The Hartree–Fock weight in 2-fluorothiophene, from energy moments

2-Fluorothiophene, C₄H₃FS, is the planar ring S–C(F)–CH–CH–CH, numbered 1 to 5 in that order, with F6 on C2. The ring atoms lie on a circle in the yz plane, with z pointing from its centre to S1 and numbers increasing from +z towards +y, and outside bonds are radial. It has S1–C2 = 1.73, C2–C3 = 1.38, C3–C4 = 1.42, C4–C5 = 1.38, C5–S1 = 1.72, C2–F6 = 1.32 and C–H = 1.09 Å. Ĥ is the Coulomb Hamiltonian of 8 π electrons (44 more are frozen) in 6 orbitals: π₁² π₂² π₃² π₄² of Hartree–Fock (RHF) in cc-pVDZ, and the 2 virtual π combinations closest to the STO-3G space. Its rounded integrals define a finite-basis problem, not the continuum one. Energies are in mEh, with totals counted from E(RHF) = −650.146 Eh. The Fock levels are π₁ −720 (85% on F6), π₂ −527 (32% on S1), π₃ −355 (53% on S1), π₄ −330 (37% on C5), π₅ 206 (33% on C2) and π₆ 345 (37% on C4). Percentages are uncertified weights of orbitals on atoms and, below, of vectors in excitations i → a of the RHF determinant (only the largest are listed).

ψ is the lowest of 105 ¹A′ states (in Cs), with energy E₀. Bound w = |⟨Φ|ψ⟩|², for the RHF determinant Φ, from its Lanczos coefficients a_k (diagonal) and b_k, which encode its energy moments, and a sharp floor under the second level. Bounds are rounded outwards. Widths are taken from the printed bounds; other table entries, intermediate steps and diagnostics use unrounded values.

As exceptions, (V/D)², the share of the variance and the share of the slack come from the printed numbers.

The second ¹A′ level (55% π₃ → π₅), rounded down, is β = 247. A verified Cholesky factorization of Ĥ − β plus a rank-one term proves that only ψ lies below it (this step needs the whole matrix, and is not timed below). So w is Φ's whole weight below 247. These are the heaviest excitations in ψ, each with the norm V and mean energy D of its part of ĤΦ, and the first-order weight (V/D)² (all uncertified):
excitation | coupling V | energy D | (V/D)² | weight in ψ
π₄² → π₅² | 82 | 585 | 0.020 | 0.021
π₂ π₄ → π₅ π₆ | 80 | 1044 | 0.0059 | 0.012
π₃ π₄ → π₅ π₆ | 75 | 815 | 0.0085 | 0.012
π₂ π₃ → π₆² | 46 | 1240 | 0.0014 | 0.0034
π₄² → π₆² | 66 | 915 | 0.0052 | 0.0033

Their V² make up 70% of the variance, b₁² = 190.13². With a₁ = 0, Cantelli's inequality gives w ≥ 247²/(247² + 190.13²) ≈ 0.627. Next, a₂ = 827.00, so the Ritz values are 413.5 ∓ √(413.5² + 190.13²) = −41.62 and 868.62. As E₀ is below the first, averaging (Ĥ − 868.62)² in Φ gives w ≤ (190.13² + 868.62²)/910.24² ≈ 0.955 (Gauss). For the other side, the pivots of the Lanczos matrix minus β start from d₁ = −247, with d₂ = 827.00 − 247 + 190.13²/247 = 726.4. Closing the chain with a* = β + b₂²/d₂ = 247 + 345.58²/726.4 = 411.4 makes β an eigenvalue, with the levels −57.4, 247 and 1048.8 (Gauss–Radau) and the lowest eigenvector (1, −0.3019, 0.2226). No spectrum with these moments has less weight below β (Chebyshev–Markov–Stieltjes), so w ≥ 1/(1 + 0.3019² + 0.2226²) ≈ 0.876.

Repeating this for 8 steps (0.2 ms to find a_k and b_k), the lowest levels also enclose E₀ (Lehmann, Ritz). The last column uses the uncertified w = 0.93694:
k | a_k | b_k | d_k | a* | E₀ ≥ | E₀ ≤ | w ≥ | w ≤ | width/(1 − w)
1 | 0 | 190 | −247 | 101 | −146.4 | 0 | 0.627 | 1 | 5.9
2 | 827 | 346 | 726 | 411 | −57.5 | −41.6 | 0.876 | 0.955 | 1.3
3 | 1404 | 604 | 993 | 615 | −48.7 | −45.7 | 0.923 | 0.943 | 0.32
4 | 1629 | 733 | 1014 | 776 | −47.25 | −46.54 | 0.9330 | 0.9388 | 0.092
5 | 1996 | 838 | 1220 | 823 | −46.91 | −46.72 | 0.9359 | 0.9377 | 0.029
6 | 1868 | 885 | 1045 | 997 | −46.835 | −46.781 | 0.93662 | 0.93722 | 0.0095
7 | 2112 | 1087 | 1115 | 1307 | −46.818 | −46.798 | 0.93681 | 0.93707 | 0.0041
8 | 2196 | 737 | 888 | 859 | −46.8119 | −46.8065 | 0.936893 | 0.936971 | 0.0012

At k = 3, 70% of the slack is in the lower bound, whose spectrum puts 0.033 at 247. The true second level has 9.7×10⁻⁵, and the heaviest excited levels have 0.0081 at 543 (36% π₃ π₄ → π₅²), 0.011 at 557 (39% π₂ → π₆) and 0.0088 at 714 (42% π₃ π₄ → π₅ π₆), uncertified. Lowering β to 100 or 12 would leave w ≥ 0.884 or 0.698. Knowing E₀ = −46.81 would give Eckart's w ≥ 247/293.81 ≈ 0.840, and Gordon's w ≤ 1/(1 + (46.81/190.13)²) ≈ 0.943, and then [0.927, 0.939] at k = 2, [0.9351, 0.9373] at k = 3 and [0.93652, 0.93706] at k = 4.